Is there a bond in the 2pσu state of an electron and the charges 1.3 and 1.3?

An electron in ℝ³ has H = −½Δ − 1.3/r_A − 1.3/r_B in atomic units, with A and B fixed R apart. In ξ = (r_A+r_B)/R and η = (r_B−r_A)/R, the level that becomes 2p in the united atom, 2pσu, has axial angular momentum m = 0, no node in ξ and one node in η. With its energy E(R), does W = E + 1.69/R have a well, or dip under its limit at infinite R?

Bounds are rounded outwards (lower ones down, upper ones up), with R²E rounded down and distances after "good to" up. The percentage and the limit on t come from the printed numbers, and are rounded down.

At large R, 2pσu becomes the antisymmetric pair of n = 1 parabolic states with n₁ = 0, n₂ = 0, at −169/200. There W ≈ −0.8450 + 39/(100R) (uncertified), which repels at long range through the charges 1.3 and 0.3 of the fragments.

With E = −2p²/R², 2r_Ar_B(H−E) is the sum of X = −∂(ξ²−1)∂ + p²(ξ²−1) − 2.6Rξ on ξ > 1 and Y = −∂(1−η²)∂ + p²(1−η²) on |η| < 1. X's lowest eigenvalue α and Y's second β grow with p and cancel at the level, so 2pσu lies above a trial energy exactly when α + β > 0 there. On Laguerre and Legendre series, X and Y are diagonal plus a sum of squares. Dropping the squares beyond a cut gives exact floors under α and β, and zeroing the coefficients beyond it gives ceilings. At R = 6, cuts at N Laguerre and L Legendre terms of the right parity give:
N | L | W ≥ | W ≤ | above −169/200?
2 | 2 | −0.9236 | −0.7672 | undecided
2 | 3 | −0.7793 | −0.7769 | yes
2 | 4 | −0.7772 | −0.7771 | yes

By the virial theorem the product RE falls as R grows, with slope −⟨−½Δ⟩. So a floor under E at R keeps W ≥ −169/200 inwards as far as (RE + 1.69)/(−169/200). From R = 6:
E(6) ≥ −1.059, so RW ≥ 6×(−1.059) + 1.69 = −4.664, good to 5.52.
E(5.52) ≥ −1.076, so RW ≥ 5.52×(−1.076) + 1.69 = −4.24952, good to 5.03.
E(5.03) ≥ −1.094, so RW ≥ 5.03×(−1.094) + 1.69 = −3.81282, good to 4.52.
E(4.52) ≥ −1.12, so RW ≥ 4.52×(−1.12) + 1.69 = −3.3724, good to 4.
E(4) ≥ −1.14, so RW ≥ 4×(−1.14) + 1.69 = −2.87, good to 3.4.
E(3.4) ≥ −1.17, so RW ≥ 3.4×(−1.17) + 1.69 = −2.288, good to 2.71.
E(2.71) ≥ −1.19, so RW ≥ 2.71×(−1.19) + 1.69 = −1.5349, good to 1.82.
E(1.82) ≥ −1.17, so RW ≥ 1.82×(−1.17) + 1.69 = −0.4394, good to 0.6.
E(0.6) ≥ −0.914, so RW ≥ 0.6×(−0.914) + 1.69 = 1.1416, which isn't negative.
These 9 steps (20 ms) prove W ≥ −169/200 for all R ≤ 6. They exclude neither a well above −169/200 nor one beyond 6. The 0.39/R alone would allow steps of 0.39/(169/200) ≈ 0.462; the first is 0.48, and the shortest but the last 0.48.

As the lowest level of its symmetry, 2pσu also has a concave R²E, since in lengths scaled by R it is the minimum of expectation values that are linear in R. So its chords are floors, and 3 of them (with coefficients shown rounded) do the same work:
0 to 1: R²E from 0 to −1.015, so W ≥ 0.675/R ≥ 0.67500
1 to 3: R²E from −1.015 to −10.61, so W ≥ 3.7825/R² − 3.1075/R ≥ −0.63824
3 to 6: R²E from −10.61 to −38.12, so W ≥ 16.9/R² − 7.48/R ≥ −0.82767

At R = 6, E ≤ −1.05877 lies at least 0.213 under −169/200, which is at least 75.6% of the repulsion 1.69/6. Multiplying both charges by t and dividing R by t multiplies E by t² and the repulsion by t³, so 2pσu would dip under its limit for t < 0.756.